# Anderson's bound from overlapping clusters, with boundary terms: two B–H σ bonds and one B–N π bond of the molecule BN=C=C

The molecule C₂H₄BN (SMILES BN=C=C, with its heavy atoms numbered from the left). Bond lengths in Å: B–N 1.36; B–H5, B–H6 1.17. We keep 6 electrons in 6 atom-centred combinations of RHF/cc-pVDZ orbitals, and freeze the other 22. They are 1 = sp(B→H5), 2 = s(H5), 3 = sp(B→H6), 4 = s(H6), 5 = p(B), 6 = p(N). Only the Coulomb integrals (pp|qq) and the larger exchange integrals (pq|pq) are kept, and the mean field of the others is included in h. Off-diagonal elements of h that are smaller than 30 millihartree are dropped.

H = Σ h_pq E_pq + ½ Σ (pq|rs) (E_pq E_rs − δ_qr E_ps), where E_pq = a†_p↑ a_q↑ + a†_p↓ a_q↓. It is defined by these rounded integrals, in units of 10 millihartree, with h_pq = h_qp and (pq|rs) = (qp|rs) = (rs|pq). Any others are zero.
h11 = −219, h22 = −188, h33 = −219, h44 = −188, h55 = −208, h66 = −209, h12 = −40, h13 = −7, h24 = −9, h34 = −40, h56 = −14
(11|11) = 64, (11|22) = 47, (11|33) = 52, (11|44) = 34, (11|55) = 49, (11|66) = 29, (22|22) = 82, (22|33) = 34, (22|44) = 24, (22|55) = 34, (22|66) = 22, (33|33) = 64, (33|44) = 47, (33|55) = 49, (33|66) = 29, (44|44) = 82, (44|55) = 34, (44|66) = 22, (55|55) = 48, (55|66) = 30, (66|66) = 65
(13|13) = 5, (15|15) = 6, (35|35) = 6

Proved bounds are rounded outwards, and the gaps between them come from the printed numbers. Means, estimates and other approximate numbers below are rounded one at a time, so a list of them can miss its exact total in the last digit, and one that shows as zero may just be small. The bounds and gains that are used to compare choices come from unrounded coefficients, so a proof with rounded ones can differ from them. Choices that are combined are tuned again together, so their gains do not simply add.

The aim is to bound the lowest energy E of 6 electrons from below. If H is a sum of terms H_c on small clusters, and each has the lowest level e_c, then every H_c − e_c is a sum of squares, and E ≥ Σ e_c. Let z1 = E_11 − 1 be the excess of electrons in orbital 1, S1 its spin, T12 = E_12 + E_21 a hop and P12 = (E_12² + E_21²)/2 a pair hop, and so on.

## A trial state

For an upper bound use a Gutzwiller state ψ. Start from the determinant with these molecular orbitals, given as unnormalized combinations of orbitals 1 to 6:
two electrons in each of (50, 45, 0, 1, 0, 0), (0, 1, 50, 45, 0, 0) and (0, 0, 0, 0, 8, 25)
Expand it in occupations of the original orbitals, and multiply each term by g_p for every doubly occupied p, with g = (0.75, 0.95, 0.75, 0.95, 0.75, 0.75).
Summing exactly over its determinants gives ⟨z⟩ ≈ (−0.01, 0.01, −0.01, 0.01, −0.72, 0.72) and E ≤ −875.67.

## Making H short-ranged

Choose a few clusters so that every hop and exchange integral lies in one, preferring those whose couplings are strong and share an orbital: A = {1, 2, 3, 4}, B = {1, 2, 3, 5} and C = {3, 4, 5, 6}. We allow at most three clusters of four orbitals, and stop sooner if an extra one would add little in that respect.
In terms of the z, H has the constant −703.5, the linear terms 18.5 z1 + 14 z2 + 18.5 z3 + 14 z4 + 6 z5 − 44.5 z6, and the repulsion ½ Σ J_pq z_p z_q, with J_pq = (pp|qq) − ½ (pq|pq) for p ≠ q and J_pp = (pp|pp). An exchange integral also contributes (pq|pq)(P_pq − 2 S_p·S_q). The repulsion reaches beyond the clusters, so split it into a part that fits inside them and a long-ranged part W(z) that is a sum of squares when the charges add up to zero. The more is kept inside, the less is lost with W. Tuned numerically for clusters that share each term equally, and rounded, the part inside is
11.2 z1² + 28.1 z2² + 9.1 z3² + 16.8 z4² + 1.3 z5² + 16.6 z6² + 13.4 z1 z2 + 6.1 z1 z3 − 10.7 z1 z4 + 5.1 z1 z5 − 1.3 z2 z3 − 12.6 z2 z4 + 0.5 z2 z5 + 4.8 z3 z5 + 0.8 z3 z6 − 8.6 z4 z5 − 7.7 z4 z6 − 7.2 z5 z6
Exact elimination shows that the rest, W, is nonnegative for charges that add up to zero. So W(z − m) ≥ 0 for m = (0, 0, 0, 0, −0.7, 0.7), which is near ⟨z⟩ and has the same sum as z. Dropping that square leaves W(z) − W(z − m), which has at most a constant and terms that are linear in z. Since Σ z = 0, we can also take a tuned chemical potential μ = −5.6 from every linear term and put it in the constant, which matters because the number of electrons in a cluster is not fixed. Then
H ≥ −704.186 + 15.77 z1 + 11.55 z2 + 15 z3 + 10.57 z4 + 5.86 z5 − 42.68 z6 + 11.2 z1² + 28.1 z2² + 9.1 z3² + 16.8 z4² + 1.3 z5² + 16.6 z6² + 13.4 z1 z2 + 6.1 z1 z3 − 10.7 z1 z4 + 5.1 z1 z5 − 1.3 z2 z3 − 12.6 z2 z4 + 0.5 z2 z5 + 4.8 z3 z5 + 0.8 z3 z6 − 8.6 z4 z5 − 7.7 z4 z6 − 7.2 z5 z6 − 40 T12 − 7 T13 − 10 S1·S3 + 5 P13 − 12 S1·S5 + 6 P15 − 9 T24 − 40 T34 − 12 S3·S5 + 6 P35 − 14 T56

## Equal shares

Divide each term about equally among the clusters that contain it:
HA = 7.9 z1 + 5.8 z2 + 5 z3 + 5.3 z4 + 5.6 z1² + 14.1 z2² + 3 z3² + 8.4 z4² + 6.7 z1 z2 − 20 T12 + 3 z1 z3 − 3.5 T13 − 5 S1·S3 + 2.5 P13 − 10.7 z1 z4 − 0.7 z2 z3 − 12.6 z2 z4 − 9 T24 − 20 T34
HB = 7.87 z1 + 5.75 z2 + 5 z3 + 2.9 z5 + 5.6 z1² + 14 z2² + 3 z3² + 0.7 z5² + 6.7 z1 z2 − 20 T12 + 3.1 z1 z3 − 3.5 T13 − 5 S1·S3 + 2.5 P13 + 5.1 z1 z5 − 12 S1·S5 + 6 P15 − 0.6 z2 z3 + 0.5 z2 z5 + 2.4 z3 z5 − 6 S3·S5 + 3 P35
HC = 5 z3 + 5.27 z4 + 2.96 z5 − 42.68 z6 + 3.1 z3² + 8.4 z4² + 0.6 z5² + 16.6 z6² − 20 T34 + 2.4 z3 z5 − 6 S3·S5 + 3 P35 + 0.8 z3 z6 − 8.6 z4 z5 − 7.7 z4 z6 − 7.2 z5 z6 − 14 T56

| cluster | lowest level, rounded down, with its three best numbers of electrons |
| --- | --- |
| A | −49.2 with 2 (singlet); −60.19 with 3 (doublet); −69.38 with 4 (singlet) |
| B | −37.06 with 2 (singlet); −37.1 with 3 (doublet); −37.07 with 4 (singlet) |
| C | −68.9 with 4 (singlet); −67.08 with 5 (doublet); −67.82 with 6 (singlet) |

So E ≥ −704.186 − 69.38 − 37.1 − 68.9 = −879.566.

## Where the clusters disagree

The bound can be low because we dropped a square, or because the separate ground states of the clusters fail to fit together into one state of all the electrons. To fit, they must at least agree about the orbitals that they share. We compare seven types of operator on those orbitals: charges, squared charges, products of charges, hops, spin couplings, pair hops and hops times charges, by which we mean (z_p + z_q) T_pq. Here are the means in those ground states, for up to three operators of each type, on which they differ most.

| operator | in each cluster | in ψ |
| --- | --- | --- |
| z2 | 0.04 in A, −0.05 in B | 0.01 |
| z3 | 0.01 in A, −0.97 in B, 0.04 in C | −0.01 |
| z5 | 0.00 in B, −0.68 in C | −0.72 |
| z3² | 0.43 in A, 0.97 in B, 0.43 in C | 0.42 |
| z5² | 0.00 in B, 0.71 in C | 0.74 |
| T12 | 1.96 in A, 1.92 in B | 1.97 |
| T13 | −0.21 in A, 0.33 in B | −0.04 |
| (z1 + z3) T13 | 0.00 in A, −0.21 in B | 0.00 |
| z2 z3 | 0.01 in A, 0.04 in B | 0.00 |
| T23 | −0.03 in A, 0.31 in B | 0.00 |
| (z2 + z3) T23 | 0.00 in A, −0.15 in B | 0.00 |
| z3 z5 | 0.00 in B, −0.03 in C | 0.01 |

Adding x times an operator to one cluster and taking it from another leaves the sum unchanged. To first order it raises the bound by x times the difference of the means, so it should be added where its mean is larger. But that holds only until another level of a cluster becomes its lowest, which can be almost at once, as tuning μ tends to leave two levels nearly tied. So the means are only a guide. Even operators that aren't in H can be moved.

Here is the bound when some types of operator may be moved in the best way, with μ and the split of the repulsion tuned again each time (computed, not proved). With exactly equal shares it is about −879.38, and all the types together would give about −876.09. To find which of them matter, add them one at a time, best first. Stop at four, or once all the rest would gain less than 1 millihartree or 8% of the remaining gap to the upper bound. Besides rounding, two things can make a proof fall short of these bounds: its tuning favours small coefficients, and leaves W a safety margin.

Alone: charges, −877.76; squared charges, −878.88; products of charges, −879.06; hops, −878.37; spin couplings, −879.31; pair hops, −878.98; hops times charges, −879.22. Take the charges.

Adding next: squared charges, −877.75; products of charges, −877.72; hops, −876.84; spin couplings, −877.38; pair hops, −877.63; hops times charges, −877.73. Take the hops.

Adding next: squared charges, −876.74; products of charges, −876.73; spin couplings, −876.38; pair hops, −876.62; hops times charges, −876.81. Take the spin couplings.

Adding next: squared charges, −876.35; products of charges, −876.34; pair hops, −876.18; hops times charges, −876.36. Take the pair hops.

## A second bound

Tuned again for that choice, and rounded, the part inside is
9.7 z1² + 25.7 z2² + 0.3 z3² + 16.4 z4² + 0.3 z5² + 25.5 z6² + 9.5 z1 z2 + 7.8 z1 z3 − 0.7 z1 z4 + 0.2 z1 z5 − 0.3 z2 z3 − 3.3 z2 z4 − 4.8 z2 z5 − 9.2 z3 z4 + 0.5 z3 z5 − 4.5 z4 z5 − 0.6 z5 z6
Exact elimination shows that the new W is also nonnegative for charges that add up to zero. With the same m, and μ = −4.4,
H ≥ −703.549 + 11.14 z1 + 6.64 z2 + 11.35 z3 + 6.85 z4 − 1.36 z5 − 51.72 z6 + 9.7 z1² + 25.7 z2² + 0.3 z3² + 16.4 z4² + 0.3 z5² + 25.5 z6² + 9.5 z1 z2 + 7.8 z1 z3 − 0.7 z1 z4 + 0.2 z1 z5 − 0.3 z2 z3 − 3.3 z2 z4 − 4.8 z2 z5 − 9.2 z3 z4 + 0.5 z3 z5 − 4.5 z4 z5 − 0.6 z5 z6 − 40 T12 − 7 T13 − 10 S1·S3 + 5 P13 − 12 S1·S5 + 6 P15 − 9 T24 − 40 T34 − 12 S3·S5 + 6 P35 − 14 T56

Letting the charges, hops, spin couplings and pair hops move, and rounding, gives
HA = 4.1 z1 + 3.9 z2 + 7.4 z3 + 7 z4 + 4.8 z1² + 12.8 z2² + 0.1 z3² + 8.2 z4² + 4.8 z1 z2 − 11.5 T12 − 7.9 S1·S2 + 3.9 z1 z3 − 7.8 T13 − 5.5 S1·S3 + 2.5 P13 − 0.7 z1 z4 − 0.1 z2 z3 + 0.1 T23 − 0.5 P23 − 3.3 z2 z4 − 9 T24 − 4.6 z3 z4 − 20 T34 − 0.2 P34
HB = 7.04 z1 + 2.74 z2 + 0.2 z3 + 0.4 z5 + 4.9 z1² + 12.9 z2² + 0.1 z3² + 0.1 z5² + 4.7 z1 z2 − 28.5 T12 + 7.9 S1·S2 + 3.9 z1 z3 + 0.8 T13 − 4.5 S1·S3 + 2.5 P13 + 0.2 z1 z5 − 12 S1·S5 + 6 P15 − 0.2 z2 z3 − 0.1 T23 + 0.5 P23 − 4.8 z2 z5 + 0.3 z3 z5 + 0.3 S3·S5 + 0.2 P35
HC = 3.75 z3 − 0.15 z4 − 1.76 z5 − 51.72 z6 + 0.1 z3² + 8.2 z4² + 0.2 z5² + 25.5 z6² − 4.6 z3 z4 − 20 T34 + 0.2 P34 + 0.2 z3 z5 − 12.3 S3·S5 + 5.8 P35 − 4.5 z4 z5 − 0.6 z5 z6 − 14 T56

| cluster | lowest level, rounded down, with its three best numbers of electrons |
| --- | --- |
| A | −42.82 with 2 (singlet); −48.14 with 3 (doublet); −48.17 with 4 (singlet) |
| B | −54.67 with 3 (doublet); −54.75 with 4 (singlet); −54.64 with 5 (doublet) |
| C | −69.98 with 4 (singlet); −67.08 with 5 (doublet); −63.25 with 6 (singlet) |

So E ≥ −703.549 − 48.17 − 54.75 − 69.98 = −876.449.

The lower bound is at most 0.78 below the upper bound. Evaluating each nonnegative part in ψ shows where that slack lies.

| part | slack |
| --- | --- |
| the dropped square W(z − m) | 0.11 |
| cluster A, above its lowest level | 0.09 |
| cluster B, above its lowest level | 0.36 |
| cluster C, above its lowest level | 0.21 |
| rounding of the total and of the rows above | 0.01 |

## Result

So, rounding outwards, −876.45 ≤ E ≤ −875.67 is proved for this Hamiltonian. The window is 0.78 wide (about 7.8 millihartree). Diagonalizing in floating point gives E ≈ −875.99, which isn't part of the proof.

# The same method for 7 electrons in 7 orbitals of the cyclohexadienyl radical with its C4–H10 bond stretched to 1.30 Å

The cyclohexadienyl radical (C₆H₇, SMILES C1=C[CH]C=CC1, with its heavy atoms numbered from the left), with its C4–H10 bond stretched from 1.08 to 1.30 Å. Bond lengths in Å: C1–C2, C4–C5 1.36. We keep 7 electrons in 7 atom-centred combinations of ROHF/6-31G orbitals of the doublet, and freeze the other 36. They are 1 = sp(C4→H10), 2 = s(H10), 3 = p(C1), 4 = p(C2), 5 = p(C4), 6 = p(C5), 7 = p(C3). Only the Coulomb integrals (pp|qq) and the larger exchange integrals (pq|pq) are kept, and the mean field of the others is included in h. Off-diagonal elements of h that are smaller than 40 millihartree are dropped.

H = Σ h_pq E_pq + ½ Σ (pq|rs) (E_pq E_rs − δ_qr E_ps), where E_pq = a†_p↑ a_q↑ + a†_p↓ a_q↓. It is defined by these rounded integrals, in units of 10 millihartree, with h_pq = h_qp and (pq|rs) = (qp|rs) = (rs|pq). Any others are zero.
h11 = −247, h22 = −188, h33 = −154, h44 = −172, h55 = −232, h66 = −178, h77 = −192, h12 = −30, h34 = −15, h47 = −14, h56 = −15, h57 = −14
(11|11) = 78, (11|22) = 44, (11|33) = 17, (11|44) = 19, (11|55) = 61, (11|66) = 31, (11|77) = 30, (22|22) = 76, (22|33) = 12, (22|44) = 14, (22|55) = 34, (22|66) = 21, (22|77) = 21, (33|33) = 59, (33|44) = 33, (33|55) = 18, (33|66) = 20, (33|77) = 20, (44|44) = 62, (44|55) = 20, (44|66) = 18, (44|77) = 32, (55|55) = 63, (55|66) = 33, (55|77) = 32, (66|66) = 59, (66|77) = 20, (77|77) = 59
(15|15) = 6

The aim is to bound the lowest energy E of 7 electrons from below.

## A trial state

For an upper bound use a Gutzwiller state ψ. Start from the determinant with these molecular orbitals, given as unnormalized combinations of orbitals 1 to 7:
two electrons in each of (20, 19, 0, 0, 0, 0, 0), (0, 0, 20, 17, 0, −3, 11) and (0, 0, −3, 0, 17, 20, 11)
one up electron in (0, 0, −14, 1, 1, −14, 20)
Expand it in occupations of the original orbitals, and multiply each term by g_p for every doubly occupied p, with g = (0.75, 0.75, 0.45, 0.85, 0.85, 0.45, 0.6).
Summing exactly over its determinants gives ⟨z⟩ ≈ (0.04, −0.04, 0.00, −0.02, −0.02, 0.00, 0.03) and E ≤ −912.66.

## Making H short-ranged

Choose a few clusters so that every hop and exchange integral lies in one, preferring those whose couplings are strong and share an orbital: A = {1, 2, 5, 6}, B = {1, 5, 6, 7} and C = {3, 4, 5, 7}. We allow at most three clusters of four orbitals, and stop sooner if an extra one would add little in that respect.
In terms of the z, H has the constant −816, the linear terms −9 z1 − 4 z2 − 4.5 z3 − 5 z4 − 5.5 z5 − 5.5 z6 − 7.5 z7, and the repulsion ½ Σ J_pq z_p z_q, with J_pq = (pp|qq) − ½ (pq|pq) for p ≠ q and J_pp = (pp|pp). An exchange integral also contributes (pq|pq)(P_pq − 2 S_p·S_q). The repulsion reaches beyond the clusters, so split it into a part that fits inside them and a long-ranged part W(z) that is a sum of squares when the charges add up to zero. Tuned numerically for clusters that share each term equally, and rounded, the part inside is
1.8 z1² + 5.8 z2² + 25.6 z3² + 29.6 z4² − 4.4 z5² + 12.7 z6² + 18.2 z7² − 25.4 z1 z2 + 2 z1 z5 − 5.8 z1 z6 + 4 z1 z7 − 17 z2 z5 − 10.8 z2 z6 + 28 z3 z4 − 21.1 z3 z5 + 4.9 z3 z7 − 17.1 z4 z5 + 19.5 z4 z7 − 19.6 z5 z6 − 14.8 z5 z7 − 7.7 z6 z7
Exact elimination shows that the rest, W, is nonnegative for charges that add up to zero. So W(z − m) ≥ 0 for m = (0, 0, 0, 0, 0, 0, 0), which is near ⟨z⟩ and has the same sum as z. Dropping that square leaves W(z) − W(z − m), which has at most a constant and terms that are linear in z. Since Σ z = 0, we can also take a tuned chemical potential μ = −6.1 from every linear term and put it in the constant, which matters because the number of electrons in a cluster is not fixed. Then
H ≥ −816 − 2.9 z1 + 2.1 z2 + 1.6 z3 + 1.1 z4 + 0.6 z5 + 0.6 z6 − 1.4 z7 + 1.8 z1² + 5.8 z2² + 25.6 z3² + 29.6 z4² − 4.4 z5² + 12.7 z6² + 18.2 z7² − 25.4 z1 z2 + 2 z1 z5 − 5.8 z1 z6 + 4 z1 z7 − 17 z2 z5 − 10.8 z2 z6 + 28 z3 z4 − 21.1 z3 z5 + 4.9 z3 z7 − 17.1 z4 z5 + 19.5 z4 z7 − 19.6 z5 z6 − 14.8 z5 z7 − 7.7 z6 z7 − 30 T12 − 12 S1·S5 + 6 P15 − 15 T34 − 14 T47 − 15 T56 − 14 T57

## Equal shares

Divide each term about equally among the clusters that contain it:
HA = −1.4 z1 + 2.1 z2 + 0.2 z5 + 0.3 z6 + 0.9 z1² + 5.8 z2² − 1.5 z5² + 6.3 z6² − 25.4 z1 z2 − 30 T12 + z1 z5 − 6 S1·S5 + 3 P15 − 2.9 z1 z6 − 17 z2 z5 − 10.8 z2 z6 − 9.8 z5 z6 − 7.5 T56
HB = −1.5 z1 + 0.2 z5 + 0.3 z6 − 0.7 z7 + 0.9 z1² − 1.5 z5² + 6.4 z6² + 9.1 z7² + z1 z5 − 6 S1·S5 + 3 P15 − 2.9 z1 z6 + 4 z1 z7 − 9.8 z5 z6 − 7.5 T56 − 7.4 z5 z7 − 7 T57 − 7.7 z6 z7
HC = 1.6 z3 + 1.1 z4 + 0.2 z5 − 0.7 z7 + 25.6 z3² + 29.6 z4² − 1.4 z5² + 9.1 z7² + 28 z3 z4 − 15 T34 − 21.1 z3 z5 + 4.9 z3 z7 − 17.1 z4 z5 + 19.5 z4 z7 − 14 T47 − 7.4 z5 z7 − 7 T57

| cluster | lowest level, rounded down, with its three best numbers of electrons |
| --- | --- |
| A | −54.6 with 0 (singlet); −55.74 with 2 (singlet); −55.67 with 4 (singlet) |
| B | −13.77 with 2 (singlet); −13.74 with 4 (singlet); −13.74 with 5 (doublet) |
| C | −34.31 with 2 (singlet); −34.31 with 3 (doublet); −34.34 with 4 (singlet) |

So E ≥ −816 − 55.74 − 13.77 − 34.34 = −919.85.

## Where the clusters disagree

The bound can be low because we dropped a square, or because the separate ground states of the clusters fail to fit together into one state of all the electrons. Here are the means in those ground states, for up to three operators of each type, on which they differ most.

| operator | in each cluster | in ψ |
| --- | --- | --- |
| z1 | 0.28 in A, 0.92 in B | 0.04 |
| z5 | −1.00 in A, −0.95 in B, −0.01 in C | −0.02 |
| z7 | −0.98 in B, 0.02 in C | 0.03 |
| z1² | 0.44 in A, 1.00 in B | 0.36 |
| z5² | 1.00 in A, 0.98 in B, 0.21 in C | 0.34 |
| z7² | 0.98 in B, 0.34 in C | 0.26 |
| z1 z5 | −0.28 in A, −0.96 in B | 0.00 |
| P15 | −0.04 in A, −0.23 in B | 0.00 |
| z1 z6 | −0.28 in A, −0.93 in B | 0.00 |
| P16 | 0.00 in A, −0.03 in B | 0.00 |
| T56 | 0.00 in A, 0.04 in B | 1.54 |
| z5 z7 | 0.94 in B, −0.19 in C | −0.10 |
| T57 | 0.06 in B, 1.42 in C | 0.94 |
| S5·S7 | −0.01 in B, −0.42 in C | −0.15 |
| P57 | 0.01 in B, 0.18 in C | 0.10 |

Here is the bound when some types of operator may be moved in the best way, with μ and the split of the repulsion tuned again each time (computed, not proved). With exactly equal shares it is about −919.62, and all the types together would give about −915.41.

Alone: charges, −919.38; squared charges, −918.69; products of charges, −919.44; hops, −918.71; spin couplings, −918.15; pair hops, −919.28; hops times charges, −919.61. Take the spin couplings.

Adding next: charges, −917.58; squared charges, −916.30; products of charges, −917.29; hops, −916.92; pair hops, −917.20; hops times charges, −918.05. Take the squared charges.

Adding next: charges, −915.88; products of charges, −916.06; hops, −916.17; pair hops, −916.22; hops times charges, −916.26. Take the charges.

Adding next: products of charges, −915.61; hops, −915.76; pair hops, −915.75; hops times charges, −915.88. Take the products of charges.

## A second bound

Tuned again for that choice, and rounded, the part inside is
6.3 z1² + 10.3 z2² + 22.1 z3² + 25.7 z4² + 7.9 z5² + 16.7 z6² + 16.9 z7² − 16.4 z1 z2 + 20.8 z1 z5 + 5 z1 z6 + 4 z1 z7 + 1.8 z2 z5 + 20.6 z3 z4 − 12.7 z3 z5 + 0.2 z3 z7 − 8.7 z4 z5 + 14.2 z4 z7 − 3.2 z5 z6 − 4.1 z5 z7 − 5.3 z6 z7
Exact elimination shows that the new W is also nonnegative for charges that add up to zero. With the same m, and μ = −5.7,
H ≥ −816 − 3.3 z1 + 1.7 z2 + 1.2 z3 + 0.7 z4 + 0.2 z5 + 0.2 z6 − 1.8 z7 + 6.3 z1² + 10.3 z2² + 22.1 z3² + 25.7 z4² + 7.9 z5² + 16.7 z6² + 16.9 z7² − 16.4 z1 z2 + 20.8 z1 z5 + 5 z1 z6 + 4 z1 z7 + 1.8 z2 z5 + 20.6 z3 z4 − 12.7 z3 z5 + 0.2 z3 z7 − 8.7 z4 z5 + 14.2 z4 z7 − 3.2 z5 z6 − 4.1 z5 z7 − 5.3 z6 z7 − 30 T12 − 12 S1·S5 + 6 P15 − 15 T34 − 14 T47 − 15 T56 − 14 T57

Letting the spin couplings, squared charges, charges and products of charges move, and rounding, gives
HA = −3.2 z1 + 1.7 z2 − 0.7 z5 − 0.7 z6 + 5.7 z1² + 10.3 z2² + 2.7 z5² + 12.1 z6² − 16.4 z1 z2 − 30 T12 + 17.6 z1 z5 − 6.9 S1·S5 + 3 P15 + 9.5 z1 z6 + 1.5 S1·S6 + 1.8 z2 z5 − 6.4 z5 z6 − 7.5 T56 − 9.6 S5·S6
HB = −0.1 z1 + 0.9 z5 + 0.9 z6 − 0.3 z7 + 0.6 z1² + 3.9 z5² + 4.6 z6² + 1.5 z7² + 3.2 z1 z5 − 5.1 S1·S5 + 3 P15 − 4.5 z1 z6 − 1.5 S1·S6 + 4 z1 z7 + 3.2 z5 z6 − 7.5 T56 + 9.6 S5·S6 + z5 z7 − 7 T57 + 8.9 S5·S7 − 5.3 z6 z7
HC = 1.2 z3 + 0.7 z4 − 1.5 z7 + 22.1 z3² + 25.7 z4² + 1.3 z5² + 15.4 z7² + 20.6 z3 z4 − 15 T34 − 12.7 z3 z5 + 0.2 z3 z7 − 8.7 z4 z5 + 14.2 z4 z7 − 14 T47 − 5.1 z5 z7 − 7 T57 − 8.9 S5·S7

| cluster | lowest level, rounded down, with its three best numbers of electrons |
| --- | --- |
| A | −48.58 with 3 (doublet); −48.6 with 4 (singlet); −48.63 with 5 (doublet) |
| B | −22.44 with 3 (doublet); −22.47 with 4 (singlet); −22.49 with 5 (doublet) |
| C | −28.66 with 3 (doublet); −28.69 with 4 (triplet); −28.63 with 5 (doublet) |

So E ≥ −816 − 48.63 − 22.49 − 28.69 = −915.81.

The lower bound is at most 3.15 below the upper bound.

| part | slack |
| --- | --- |
| the dropped square W(z − m) | 0.14 |
| cluster A, above its lowest level | 0.44 |
| cluster B, above its lowest level | 1.54 |
| cluster C, above its lowest level | 1.02 |
| rounding of the total and of the rows above | 0.01 |

## Result

So −915.81 ≤ E ≤ −912.66 is proved for this Hamiltonian. The window is 3.15 wide (about 32 millihartree). Diagonalizing in floating point gives E ≈ −913.94, which isn't part of the proof.

# The same method for 7 electrons in 7 orbitals of the cyclohexadienyl radical with its C4–H10 bond stretched to 1.90 Å

The cyclohexadienyl radical (C₆H₇, SMILES C1=C[CH]C=CC1, with its heavy atoms numbered from the left), with its C4–H10 bond stretched from 1.08 to 1.90 Å. Bond lengths in Å: C1–C2, C4–C5 1.36. We keep 7 electrons in 7 atom-centred combinations of ROHF/6-31G orbitals of the doublet, and freeze the other 36. They are 1 = sp(C4→H10), 2 = s(H10), 3 = p(C1), 4 = p(C2), 5 = p(C4), 6 = p(C5), 7 = p(C3). Only the Coulomb integrals (pp|qq) and the larger exchange integrals (pq|pq) are kept, and the mean field of the others is included in h. Off-diagonal elements of h that are smaller than 40 millihartree are dropped.

H = Σ h_pq E_pq + ½ Σ (pq|rs) (E_pq E_rs − δ_qr E_ps), where E_pq = a†_p↑ a_q↑ + a†_p↓ a_q↓. It is defined by these rounded integrals, in units of 10 millihartree, with h_pq = h_qp and (pq|rs) = (qp|rs) = (rs|pq). Any others are zero.
h11 = −227, h22 = −166, h33 = −153, h44 = −171, h55 = −220, h66 = −174, h77 = −188, h12 = −14, h34 = −15, h47 = −14, h56 = −15, h57 = −14
(11|11) = 68, (11|22) = 33, (11|33) = 17, (11|44) = 19, (11|55) = 57, (11|66) = 30, (11|77) = 29, (22|22) = 65, (22|33) = 11, (22|44) = 13, (22|55) = 27, (22|66) = 18, (22|77) = 18, (33|33) = 59, (33|44) = 33, (33|55) = 18, (33|66) = 20, (33|77) = 20, (44|44) = 63, (44|55) = 20, (44|66) = 18, (44|77) = 32, (55|55) = 63, (55|66) = 33, (55|77) = 32, (66|66) = 59, (66|77) = 20, (77|77) = 59
(15|15) = 5

The aim is to bound the lowest energy E of 7 electrons from below.

## A trial state

For an upper bound use a Gutzwiller state ψ. Start from the determinant with these molecular orbitals, given as unnormalized combinations of orbitals 1 to 7:
two electrons in each of (19, 20, 0, 0, 0, 0, 0), (0, 0, 20, 17, 0, −3, 11) and (0, 0, −3, 0, 17, 20, 11)
one up electron in (0, 0, −14, 1, 1, −14, 20)
Expand it in occupations of the original orbitals, and multiply each term by g_p for every doubly occupied p, with g = (0.55, 0.55, 0.45, 0.85, 0.85, 0.45, 0.6).
Summing exactly over its determinants gives ⟨z⟩ ≈ (−0.02, 0.02, 0.00, −0.02, −0.02, 0.00, 0.03) and E ≤ −850.09.

## Making H short-ranged

Choose a few clusters so that every hop and exchange integral lies in one, preferring those whose couplings are strong and share an orbital: A = {1, 2, 5, 6}, B = {1, 5, 6, 7} and C = {3, 4, 5, 7}. We allow at most three clusters of four orbitals, and stop sooner if an extra one would add little in that respect.
In terms of the z, H has the constant −783.5, the linear terms −10.5 z1 − 13.5 z2 − 4.5 z3 − 4.5 z4 − 4 z5 − 5.5 z6 − 7.5 z7, and the repulsion ½ Σ J_pq z_p z_q, with J_pq = (pp|qq) − ½ (pq|pq) for p ≠ q and J_pp = (pp|pp). An exchange integral also contributes (pq|pq)(P_pq − 2 S_p·S_q). The repulsion reaches beyond the clusters, so split it into a part that fits inside them and a long-ranged part W(z) that is a sum of squares when the charges add up to zero. Tuned numerically for clusters that share each term equally, and rounded, the part inside is
7.3 z1² + 11.8 z2² + 24.2 z3² + 28.1 z4² − 3.5 z5² + 14.7 z6² + 18.2 z7² − 14.4 z1 z2 + 6.6 z1 z5 + 2 z1 z6 + 5 z1 z7 − 14.9 z2 z5 − 4 z2 z6 + 24.7 z3 z4 − 22.1 z3 z5 + 3.5 z3 z7 − 18.1 z4 z5 + 17.6 z4 z7 − 16.7 z5 z6 − 14.1 z5 z7 − 6 z6 z7
Exact elimination shows that the rest, W, is nonnegative for charges that add up to zero. So W(z − m) ≥ 0 for m = (0, 0, 0, 0, 0, 0, 0), which is near ⟨z⟩ and has the same sum as z. Dropping that square leaves W(z) − W(z − m), which has at most a constant and terms that are linear in z. Since Σ z = 0, we can also take a tuned chemical potential μ = −5.1 from every linear term and put it in the constant, which matters because the number of electrons in a cluster is not fixed. Then
H ≥ −783.5 − 5.4 z1 − 8.4 z2 + 0.6 z3 + 0.6 z4 + 1.1 z5 − 0.4 z6 − 2.4 z7 + 7.3 z1² + 11.8 z2² + 24.2 z3² + 28.1 z4² − 3.5 z5² + 14.7 z6² + 18.2 z7² − 14.4 z1 z2 + 6.6 z1 z5 + 2 z1 z6 + 5 z1 z7 − 14.9 z2 z5 − 4 z2 z6 + 24.7 z3 z4 − 22.1 z3 z5 + 3.5 z3 z7 − 18.1 z4 z5 + 17.6 z4 z7 − 16.7 z5 z6 − 14.1 z5 z7 − 6 z6 z7 − 14 T12 − 10 S1·S5 + 5 P15 − 15 T34 − 14 T47 − 15 T56 − 14 T57

## Equal shares

Divide each term about equally among the clusters that contain it:
HA = −2.7 z1 − 8.4 z2 + 0.4 z5 − 0.2 z6 + 3.6 z1² + 11.8 z2² − 1.2 z5² + 7.3 z6² − 14.4 z1 z2 − 14 T12 + 3.3 z1 z5 − 5 S1·S5 + 2.5 P15 + z1 z6 − 14.9 z2 z5 − 4 z2 z6 − 8.3 z5 z6 − 7.5 T56
HB = −2.7 z1 + 0.4 z5 − 0.2 z6 − 1.2 z7 + 3.7 z1² − 1.2 z5² + 7.4 z6² + 9.1 z7² + 3.3 z1 z5 − 5 S1·S5 + 2.5 P15 + z1 z6 + 5 z1 z7 − 8.4 z5 z6 − 7.5 T56 − 7 z5 z7 − 7 T57 − 6 z6 z7
HC = 0.6 z3 + 0.6 z4 + 0.3 z5 − 1.2 z7 + 24.2 z3² + 28.1 z4² − 1.1 z5² + 9.1 z7² + 24.7 z3 z4 − 15 T34 − 22.1 z3 z5 + 3.5 z3 z7 − 18.1 z4 z5 + 17.6 z4 z7 − 14 T47 − 7.1 z5 z7 − 7 T57

| cluster | lowest level, rounded down, with its three best numbers of electrons |
| --- | --- |
| A | −26.74 with 4 (singlet); −25.4 with 7 (doublet); −26.7 with 8 (singlet) |
| B | −13.56 with 2 (singlet); −13.59 with 4 (singlet); −12.04 with 5 (doublet) |
| C | −34.18 with 2 (singlet); −34.2 with 4 (singlet); −34.23 with 6 (singlet) |

So E ≥ −783.5 − 26.74 − 13.59 − 34.23 = −858.06.

## Where the clusters disagree

The bound can be low because we dropped a square, or because the separate ground states of the clusters fail to fit together into one state of all the electrons. Here are the means in those ground states, for up to three operators of each type, on which they differ most.

| operator | in each cluster | in ψ |
| --- | --- | --- |
| z1 | −0.07 in A, 0.00 in B | −0.02 |
| z5 | 0.01 in A, −0.02 in B, 0.99 in C | −0.02 |
| z7 | 0.02 in B, 0.55 in C | 0.03 |
| z1² | 0.28 in A, 0.00 in B | 0.23 |
| z5² | 0.29 in A, 0.32 in B, 0.99 in C | 0.34 |
| z7² | 0.16 in B, 0.60 in C | 0.26 |
| z1 z5 | −0.03 in A, 0.00 in B | 0.00 |
| S1·S6 | −0.03 in A, −0.42 in B | 0.00 |
| z5 z6 | −0.29 in A, −0.17 in B | −0.21 |
| T56 | 1.81 in A, 1.31 in B | 1.54 |
| S5·S6 | −0.53 in A, −0.35 in B | −0.41 |
| P56 | 0.29 in A, 0.17 in B | 0.21 |
| z5 z7 | −0.14 in B, 0.55 in C | −0.10 |
| T57 | 1.16 in B, 0.10 in C | 0.94 |
| S5·S7 | −0.31 in B, 0.00 in C | −0.15 |
| P57 | 0.14 in B, 0.00 in C | 0.10 |
| (z5 + z7) T57 | 0.00 in B, 0.10 in C | 0.01 |

Here is the bound when some types of operator may be moved in the best way, with μ and the split of the repulsion tuned again each time (computed, not proved). With exactly equal shares it is about −857.89, and all the types together would give about −853.12.

Alone: charges, −857.46; squared charges, −856.72; products of charges, −857.32; hops, −856.75; spin couplings, −856.15; pair hops, −857.44; hops times charges, −857.73. Take the spin couplings.

Adding next: charges, −855.76; squared charges, −854.30; products of charges, −855.15; hops, −854.94; pair hops, −855.18; hops times charges, −856.00. Take the squared charges.

Adding next: charges, −853.58; products of charges, −854.00; hops, −854.16; pair hops, −854.20; hops times charges, −854.20. Take the charges.

Adding next: products of charges, −853.28; hops, −853.49; pair hops, −853.47; hops times charges, −853.58. Take the products of charges.

## A second bound

Tuned again for that choice, and rounded, the part inside is
11 z1² + 15.5 z2² + 21.9 z3² + 25.9 z4² + 9.7 z5² + 16.9 z6² + 17.5 z7² − 6.9 z1 z2 + 20.8 z1 z5 + 6 z1 z6 + 5 z1 z7 − 0.7 z2 z5 + 20.2 z3 z4 − 11.2 z3 z5 + 0.7 z3 z7 − 7.3 z4 z5 + 14.6 z4 z7 − 1.3 z5 z6 − 1.7 z5 z7 − 4.4 z6 z7
Exact elimination shows that the new W is also nonnegative for charges that add up to zero. With the same m, and μ = −5.9,
H ≥ −783.5 − 4.6 z1 − 7.6 z2 + 1.4 z3 + 1.4 z4 + 1.9 z5 + 0.4 z6 − 1.6 z7 + 11 z1² + 15.5 z2² + 21.9 z3² + 25.9 z4² + 9.7 z5² + 16.9 z6² + 17.5 z7² − 6.9 z1 z2 + 20.8 z1 z5 + 6 z1 z6 + 5 z1 z7 − 0.7 z2 z5 + 20.2 z3 z4 − 11.2 z3 z5 + 0.7 z3 z7 − 7.3 z4 z5 + 14.6 z4 z7 − 1.3 z5 z6 − 1.7 z5 z7 − 4.4 z6 z7 − 14 T12 − 10 S1·S5 + 5 P15 − 15 T34 − 14 T47 − 15 T56 − 14 T57

Letting the spin couplings, squared charges, charges and products of charges move, and rounding, gives
HA = −4.7 z1 − 7.6 z2 + 0.6 z5 − 0.1 z6 + 9.9 z1² + 15.5 z2² + 2.7 z5² + 12.7 z6² − 6.9 z1 z2 − 14 T12 + 14.2 z1 z5 − 3.3 S1·S5 + 2.5 P15 + 10.6 z1 z6 + 1.9 S1·S6 − 0.7 z2 z5 − 6.1 z5 z6 − 7.5 T56 − 9.6 S5·S6
HB = 0.1 z1 + 1.3 z5 + 0.5 z6 − 0.1 z7 + 1.1 z1² + 5.9 z5² + 4.2 z6² + 1.8 z7² + 6.6 z1 z5 − 6.7 S1·S5 + 2.5 P15 − 4.6 z1 z6 − 1.9 S1·S6 + 5 z1 z7 + 4.8 z5 z6 − 7.5 T56 + 9.6 S5·S6 + 3.6 z5 z7 − 7 T57 + 8.9 S5·S7 − 4.4 z6 z7
HC = 1.4 z3 + 1.4 z4 − 1.5 z7 + 21.9 z3² + 25.9 z4² + 1.1 z5² + 15.7 z7² + 20.2 z3 z4 − 15 T34 − 11.2 z3 z5 + 0.7 z3 z7 − 7.3 z4 z5 + 14.6 z4 z7 − 14 T47 − 5.3 z5 z7 − 7 T57 − 8.9 S5·S7

| cluster | lowest level, rounded down, with its three best numbers of electrons |
| --- | --- |
| A | −18.65 with 3 (doublet); −18.69 with 4 (triplet); −18.71 with 5 (doublet) |
| B | −22.6 with 3 (doublet); −22.61 with 4 (singlet); −22.65 with 5 (doublet) |
| C | −28.62 with 3 (doublet); −28.63 with 4 (triplet); −28.61 with 5 (doublet) |

So E ≥ −783.5 − 18.71 − 22.65 − 28.63 = −853.49.

The lower bound is at most 3.40 below the upper bound.

| part | slack |
| --- | --- |
| the dropped square W(z − m) | 0.18 |
| cluster A, above its lowest level | 0.47 |
| cluster B, above its lowest level | 1.76 |
| cluster C, above its lowest level | 0.98 |
| rounding of the total and of the rows above | 0.01 |

## Result

So −853.49 ≤ E ≤ −850.09 is proved for this Hamiltonian. The window is 3.40 wide (about 34 millihartree). Diagonalizing in floating point gives E ≈ −851.44, which isn't part of the proof.